Free energy of a mixed-spin Heisenberg cluster of six sites

Quantum spins a, c of size 2 and b, d, e, f of size 1/2 have H = ΣJ S·S′ = a·b + a·e + a·f + b·c + c·d + c·f − (a·c + d·e). With ħ and Boltzmann's constant 1, bound F = −T ln Z at T = 3.

Bounds are rounded outwards (lower ones down, upper ones up), and the gaps between them come from the printed numbers.

There are 5² × 2⁴ = 400 states. With X = S(S + 1) = 6 and 3/4, the means mₙ of Hⁿ over them are m₁ = 0, m₂ = ΣJ²XX′/3 = (6×(3/4)×6 + 6² + (3/4)²)/3 = 339/16 and, with two triangles, abc and acf, m₃ = (2/3)ΣΠ(JX) − ΣJ³XX′/6 = (2/3)(−2×27) − (−153/16)/6 = −1101/32. Exact integer traces give the next ones as 1432521/1280, −1225425/256, 1802680323/20480.

Adding angular momenta, b·(a + c) ≥ −5/2, −a·c ≥ −4, a·e ≥ −3/2, f·(a + c) ≥ −5/2, c·d ≥ −3/2 and −d·e ≥ −1/4, so H ≥ −49/4. Likewise a·(b + e + f) ≤ 3, −a·c ≤ 6, c·(b + d + f) ≤ 3 and −d·e ≤ 3/4, so H ≤ 51/4.

Z/400 is the mean over the spectrum of φ(x) = exp(−(1/3)x), whose derivatives alternate in sign. A Gauss, Radau or Lobatto rule replaces the spectrum by a few weighted nodes with the same first K moments. It fixes none, one or both of those two ends as nodes, and the others are the roots of an orthogonal polynomial. By Hermite's remainder it overestimates Z if it has a node at −49/4, and otherwise underestimates it.
K = 2: Radau gives (339/2740) φ(−49/4) + 0.8763 φ(339/196) ≈ 7.342 + 0.492, so F ≥ −24.150.
   Radau gives (867/980) φ(−113/68) + (113/980) φ(51/4) ≈ 1.539 + 0.002, so F ≤ −19.271.
K = 3: Lobatto gives 0.08086 φ(−49/4) + 0.86404 φ(1/3) + 0.05510 φ(51/4) ≈ 4.7985 + 0.7732 + 0.0008, so F ≥ −23.128.
   Gauss, from the roots of 1808x² + 2936x − 38307, gives 0.4131 φ(−5.486) + 0.5869 φ(3.862) ≈ 2.572 + 0.162, so F ≤ −20.991.
K = 4: Radau, from the roots of 985200x² − 1611272x − 15319977, gives 0.03648 φ(−49/4) + 0.5241 φ(−3.210) + 0.4394 φ(4.845) ≈ 2.165 + 1.528 + 0.087, so F ≥ −21.964.
   Radau, from the roots of 488400x² + 1907176x − 8496659, gives 0.30934 φ(−6.558) + 0.67122 φ(2.653) + 0.019443 φ(51/4) ≈ 2.753 + 0.277 + 0.0003, so F ≤ −21.300.
K = 5: Lobatto, from the roots of x² + 0.348363x − 16.2114, gives 0.0279265 φ(−49/4) + 0.43252 φ(−4.2043) + 0.5306 φ(3.856) + 0.009001 φ(51/4) ≈ 1.6572 + 1.7565 + 0.1467 + 0.0001, so F ≥ −21.785.
   Gauss, from the roots of x³ + 3.6467x² − 46.900x − 42.858, gives 0.14713 φ(−8.5472) + 0.5518 φ(−0.8691) + 0.3011 φ(5.770) ≈ 2.541 + 0.737 + 0.044, so F ≤ −21.576.
K = 6: Radau, from the roots of x³ − 0.920577x² − 39.4300x + 28.1635, gives 0.017572 φ(−49/4) + 0.247551 φ(−6.18753) + 0.51956 φ(0.71158) + 0.2153 φ(6.397) ≈ 1.0428 + 1.9472 + 0.4098 + 0.0255, so F ≥ −21.668.
   Radau, from the roots of x³ + 6.194x² − 36.95x − 87.18, gives 0.11000 φ(−9.184) + 0.49613 φ(−1.930) + 0.39004 φ(4.919) + 0.0038301 φ(51/4) ≈ 2.349 + 0.944 + 0.076 + 5×10⁻⁵, so F ≤ −21.618.

Twenty traces took 0.06 s. Gaps are relative to −T ln 400 − F, which is 3.67 at the last row's midpoint, and K = 11 is skipped.
K | F ≥ | F ≤ | gap
6 | −21.668 | −21.618 | 1.4%
7 | −21.656 | −21.644 | 0.33%
8 | −21.6494 | −21.6471 | 0.063%
9 | −21.64887 | −21.64849 | 0.010%
10 | −21.648653 | −21.648593 | 0.0016%
12 | −21.6486320 | −21.6486309 | 3.0×10⁻⁵%
For the lower bound at K = 6, the bond-by-bond floor −53/4 gives −21.679, and the floor −11.91 from a certified diagonalization gives −21.665.

The susceptibility has χT = tr M²e^(−H/T)/Z, with M = ΣSᶻ. The same rules bound that trace, on the spectrum weighted by M², and it is divided by the opposite bound on Z. The mean of M² over all states is ΣX/3 = 5, that of M²H is (2/9)ΣJXX′ = −17/8, and higher powers of H give 679/8, −123127/640, 987071/256, −185043561/10240. With K = 12:
T | F ≥ | F ≤ | χT ≥ | χT ≤
12 | −72.814 | −72.813 | 5.094 | 5.095
6 | −37.817 | −37.816 | 5.006 | 5.007
3 | −21.649 | −21.648 | 4.417 | 4.418
3/2 | −15.273 | −15.271 | 3.163 | 3.167
3/4 | −13.23 | −13.18 | 2.12 | 2.38